Free energy of the spin-½ XXZ model on the stacked honeycomb lattice at T = 5

The infinite stacked honeycomb lattice has sites A and B in each cell (x,y,z). The bonds are A–A(0,0,1), A–B, A–B(−1,0,0), A–B(0,−1,0), B–B(0,0,1) and their translates, where a bare letter means cell 0. Each site has Pauli matrices X, Y, Z, and H is the sum of XᵢXⱼ + YᵢYⱼ − 2 ZᵢZⱼ over bonds. Bound f = −T ln tr e^(−H/T) per site.

Bounds are rounded outwards (lower ones down, upper ones up). Gaps and their scale Δ come from the printed numbers, and Δ is rounded up.

Cover the lattice with copies of a tile of N sites. The product of their Gibbs states gives Nf ≤ −T ln tr e^(−H_tile/T) + ⟨cut bonds⟩ (Gibbs–Bogoliubov). For a lower bound, put bonds related by H's symmetries in one class, and divide each coupling in the tile by the share of its class that the tiles keep. H is then the mean of that tiling's symmetric images, and as f is concave in H, Nf is at least the scaled tile's free energy.

The tile 1 = A, 2 = B has these levels, with Sᶻ = ΣZᵢ/2.
Sᶻ = 0: on ↑↓, ↓↑, [2, 2; 2, 2] gives 0, 4
Sᶻ = ±1: −2
The trace is 2e^(2/5) + 1 + e^(−4/5) ≈ 4.433, and the cut bonds average zero, so f ≤ −3.7226. It lacks a class of bond, and so gives no lower bound.

The tile 1 = A(0,0,−1), 2 = B(0,0,−1), 3 = A, 4 = B, repeated by (1,0,0), (0,1,0) and (0,0,2), has these levels.
Sᶻ = 0: on ↑↑↓↓, ↑↓↑↓, ↑↓↓↑, ↓↑↑↓, ↓↑↓↑, ↓↓↑↑, [0, 0, 2, 2, 0, 0; 0, 0, 2, 2, 0, 0; 2, 2, 8, 0, 2, 2; 2, 2, 0, 8, 2, 2; 0, 0, 2, 2, 0, 0; 0, 0, 2, 2, 0, 0] gives 4 − 4√3, 0 (×3), 8, 4 + 4√3
Sᶻ = ±1: on ↑↑↑↓, ↑↑↓↑, ↑↓↑↑, ↓↑↑↑, [0, 2, 2, 0; 2, 0, 0, 2; 2, 0, 0, 2; 0, 2, 2, 0] gives −4, 0 (×2), 4
Sᶻ = ±2: −8
The trace is 2e^(8/5) + 2e^(4/5) + e^(0.586) + 7 + 2e^(−4/5) + e^(−8/5) + e^(−2.19) ≈ 24.366, so f ≤ −3.9914. Scaling 1–2, 3–4 by 3 and 1–3, 2–4 by 2 makes the trace 2e^(4) + 2e^(2) + e^(8/5) + e^(4/5) + 2e^(2/5) + … ≈ 137.22, so f ≥ −6.1520.

These are the bounds from the most compact tiles found, with times that leave out that search.
N | bonds kept | f ≥ | f ≤ | time
2 | 1 of 5 | – | −3.7226 | <0.01 s
4 | 4 of 10 | −6.1520 | −3.9914 | <0.01 s
6 | 7 of 15 | −5.9766 | −4.0787 | 0.01 s
8 | 10 of 20 | −5.8003 | −4.1225 | 0.03 s
10 | 13 of 25 | −5.7393 | −4.1477 | 0.1 s
12 | 18 of 30 | −5.6006 | −4.2592 | 2 s

Now order the sites by z, then y, then x, then letter. Give each a shield, a few earlier sites, and let h be its bonds to earlier sites. By strong subadditivity, f is at least the mean over sites of ⟨h⟩ − T[S(site and shield) − S(shield)]. Each term alone is at least −T ln λmax(R), where R is e^(−h/T) traced over the site.
A has the earlier neighbours B(−1,0,0), B(0,−1,0), A(0,0,−1), and R has eigenvalues 2.216 (×4), 2.621 (×2), 3.760 (×2). Its shield then grows by B(0,0,−1), B(1,−1,0).
B has the earlier neighbours A, B(0,0,−1), and R has eigenvalues 2.000, 2.256, 2.773 (×2). Its shield then grows by B(1,−1,0), A(0,1,−1), A(1,0,−1).
So −(5/2) ln(3.760 × 2.773) gives f ≥ −5.87. The Markov entropy decomposition instead minimizes that mean over density matrices that agree wherever their images under H's symmetries overlap, with shields grown to k sites. Its gap to the best tiling's f ≤ −4.2592 is given relative to Δ = 1.82, the most that the best lower bound lets f lie below −T ln 2.
k | unknown averages | f ≥ | gap/Δ | time
2 | 16 | −5.6971 | 79% | 0.2 s
3 | 31 | −5.5429 | 71% | 0.2 s
4 | 91 | −5.3519 | 60% | 0.3 s
5 | 451 | −5.2845 | 56% | 3 s

These are some uncertified averages in the density matrices that attain those bounds, with a dash where none of them holds the sites.
average | k = 2 | k = 3 | k = 5
⟨XX⟩ on A, A(0,0,1) | −0.038 | −0.042 | −0.049
⟨ZZ⟩ on A, A(0,0,1) | 0.727 | 0.743 | 0.744
⟨XX⟩ on A, B | −0.038 | −0.056 | −0.040
⟨ZZ⟩ on A, B | 0.727 | 0.707 | 0.756
⟨ZZ⟩ on B(−1,0,0), B(0,−1,0) | 0.970 | 0.752 | 0.758
⟨ZZ⟩ on B(−1,0,0), A(0,0,−1) | 0.970 | 0.863 | 0.749
⟨ZZ⟩ on A, B(1,−1,0) | – | 0.893 | 0.760
⟨ZZ⟩ on B(0,0,−1), B(1,−1,0) | – | 0.964 | 0.851

With translations as the only lattice symmetry, k = 4 gives −5.4259. For comparison, the high-temperature series −T ln 2 − (15/2)T⁻¹ + 5T⁻² + (27/4)T⁻³ is no bound. It is set beside the bounds on f here.
T | k = 4 ≥ | tiles ≤ | series
20 | −14.246 | −14.080 | −14.225
10 | −7.760 | −7.351 | −7.625
5 | −5.352 | −4.259 | −4.712
5/2 | −5.012 | −3.219 | −3.501
5/4 | −5.001 | −3.073 | −0.210